Proving the ground-state spin of a square-planar d⁶ complex as the hopping varies

The cluster has seven orbitals and 10 electrons, with model parameters in eV:
- ion A: orbitals xz, yz, xy, z² and x²−y² at ε = −23.2, with x²−y² raised by 0.5; U = 6, J = 0.8
- ligand L: orbitals z² and x²−y² at ε = 0; no interaction
Each atom has Σ εᵢnᵢ + U Σ nᵢ↑nᵢ↓, plus Kanamori's (U − 5J/2)nᵢnⱼ − 2J Sᵢ·Sⱼ + J(c†ᵢ↑c†ᵢ↓cⱼ↓cⱼ↑ + h.c.) for each pair of its orbitals. The hopping −t Σσ (c†ᵢσ cⱼσ + h.c.) has t = 1.2 for A(z²)–L(z²); t = 2.04 for A(x²−y²)–L(x²−y²). Ligand orbitals are named after the d orbitals whose symmetry they share.

Let H(λ) be this Hamiltonian with every hopping multiplied by λ. E(S) is the finite model's lowest energy with 10 electrons and total spin S. Which spin is lowest at each point of 1.2 ≤ λ ≤ 2.4?

Lower bounds are rounded down, intervals where the spin is proved are rounded inwards, and those that contain a crossing outwards. Percentages come from the printed intervals.

Values on a grid prove nothing in between, but each E is a minimum of functions linear in λ, and so is concave. It therefore lies above the chord through any two lower bounds, between their points, and below the straight line ⟨H(λ)⟩ of any one trial state, whose slope is that state's hopping energy per unit λ. The lower bounds below come from verified Cholesky factorizations (the numbers of multiplets are 210 for S = 1 and 35 for S = 2; 0.1 s in all), and the lines from the lowest state at each point, rounded upwards.

λ | E(1) ≥ | line above E(1) | E(2) ≥ | line above E(2) | other spins ≥
1.2 | −79.5329 | −74.8068 − 3.9383λ | −80.5999 | −78.0616 − 2.1151λ | −78.3607
1.782 | −81.9515 | −74.2231 − 4.3368λ | −81.9522 | −77.5084 − 2.4936λ | −81.2039
1.8 | −82.0297 | −74.2065 − 4.3461λ | −81.9972 | −77.4932 − 2.5021λ | −81.2962
2.4 | −84.7164 | −73.6981 − 4.5909λ | −83.5695 | −77.0411 − 2.7201λ | −84.4825

The lines above E(1) from λ = 1.8 and 2.4 meet at λ ≈ 2.0768, at a height of −83.2325. The nearest rival chord, under the other spins, is at −82.7661 there and clears both ends too, so S = 1 on that whole interval. Between λ = 1.2 and 1.782, the chord under E(1) minus the line −78.0616 − 2.1151λ above E(2) goes from 1.06682 to −0.1207918, which gives S = 2 from 1.2 up to 1.722. Between λ = 2.4 and 1.8, the chord under E(2) minus the line −73.6981 − 4.5909λ above E(1) goes from 1.14676 to −0.03548, which gives S = 1 from 2.4 down to 1.819. The points were chosen one at a time, each near the middle of a long stretch that was still open. Using every interval's chords and the lines from its two ends, they decide this much:

point added | proved | share of the range left open
1.2 and 2.4 | S = 2 on (1.2, 1.68); S = 1 on (1.86, 2.4) | 15%
1.8 | S = 2 on (1.2, 1.78); S = 1 on (1.784, 2.4) | 0.33%
1.782 | S = 2 on (1.2, 1.78226); S = 1 on (1.78251, 2.4) | 0.021%

The quintet and the triplet cross somewhere in 1.78226 ≤ λ ≤ 1.78251. At λ = 1.782 their lines' slopes are −2.4936 and −4.3368, so raising λ favours the triplet.